Bound states of a waveguide link with two leads

· ↑ · A ·
← B C D E
· F · G ·

The lettered columns are 3, 3, 5 and 4 wide, and the rows, from the top, 3, 3 and 5 high. Each arrow continues its row or column to infinity. With hard walls, bound the eigenvalues λₙ of −∇² below the continuum.

Bounds are rounded outwards (lower ones down, upper ones up). Gaps and binding energies come from the printed numbers.

The leads are 3 wide, so the continuum's edge is π²/9 = 1.096623. Cutting off the leads and separating these pieces, with Neumann conditions on all sides that aren't entirely wall, can only lower any level that lies below the edge:

piece | size | hard on | levels/π²
A | 5×3 | left, right, top | (1/5)² + (1/6)² = 61/900; too high: (2/5)² + (1/6)² = 169/900
B | 3×3 | no side | 0 + 0 = 0; too high: 0 + (1/3)² = 1/9
C | 3×3 | bottom, top | too high: 0 + (1/3)² = 1/9
D | 5×3 | no side | 0 + 0 = 0; (1/5)² + 0 = 1/25; too high: 0 + (1/3)² = 1/9
E | 4×3 | right, bottom, top | too high: (1/8)² + (1/3)² = 73/576
F | 3×5 | left, right, bottom | too high: (1/3)² + (1/10)² = 109/900
G | 5×5 | left, right, bottom | (1/5)² + (1/10)² = 1/20; too high: (1/5)² + (3/10)² = 13/100

With five values below 1/9, at most five levels lie there. Hard walls around ADG (5×11, with 146/3025 and 221/3025) prove at least two.

Cut each lead off. A hard wall at the cut raises the levels. A Robin wall with the coefficient κ = √(t − ε), where t is that lead's threshold, can only lower any level that lies below the energy ε. With ε at the edge, finite elements (Lehmann–Goerisch from below, Ritz from above) bracket the count:

lead kept, in widths | Robin levels ≥ | hard levels ≤ | count | time
0 | 0.3473, 0.3942, 0.6962, 1.075, 1.080, 1.273 | 0.3938, 0.6963, 1.012, 1.081, 1.121 | 4 to 5 | 0.4 s
1/2 | 0.3936, 0.6859, 0.6977, 1.080, 1.082, 1.304 | 0.3937, 0.6961, 0.7692, 1.081, 1.089, 1.372 | 5 | 0.4 s
3/2 | 0.3936, 0.6956, 0.7232, 1.080, 1.083, 1.168 | 0.3937, 0.6957, 0.7254, 1.081, 1.086, 1.318 | 5 | 0.4 s

Putting ε at each level gives the lower bounds below, and trial tails that decay at the rate κ give the upper ones. Binding is the edge minus the upper bound.

n | κ | lower | upper | binding/edge | gap/binding
1 | 0.8383 | 0.393652 | 0.393656 | 64.1% | 0.00057%
2 | 0.6331 | 0.695655 | 0.695657 | 36.6% | 0.00050%
3 | 0.61 | 0.724343 | 0.724358 | 33.9% | 0.0040%
4 | 0.1283 | 1.08012 | 1.08014 | 1.50% | 0.12%
5 | 0.1129 | 1.08379 | 1.08386 | 1.16% | 0.55%

So exactly five levels lie below the edge. The maps give the trial probabilities in percent (uncertified), with the sign of ψ, or ± where both signs matter.

n = 1, with under 1% in the leads:
 ·  · 12  ·
<1  2 58  1
<1  · 27  ·

n = 2, with under 1% in the leads:
  ·   · −20   ·
 −2  −1 ±15  <1
 <1   · +62   ·

n = 3, with 16% in the leads:
  ·   ·  −1   ·
+65  +8  ±1  <1
 +8   ·  +1   ·

n = 4, with under 1% in the leads:
  ·   · +40   ·
 <1  −1 ±24  −4
 <1   · ±31   ·

n = 5, with 4% in the leads:
  ·   ·  ±5   ·
 ±2 +17 ±52 −15
 <1   ·  ±5   ·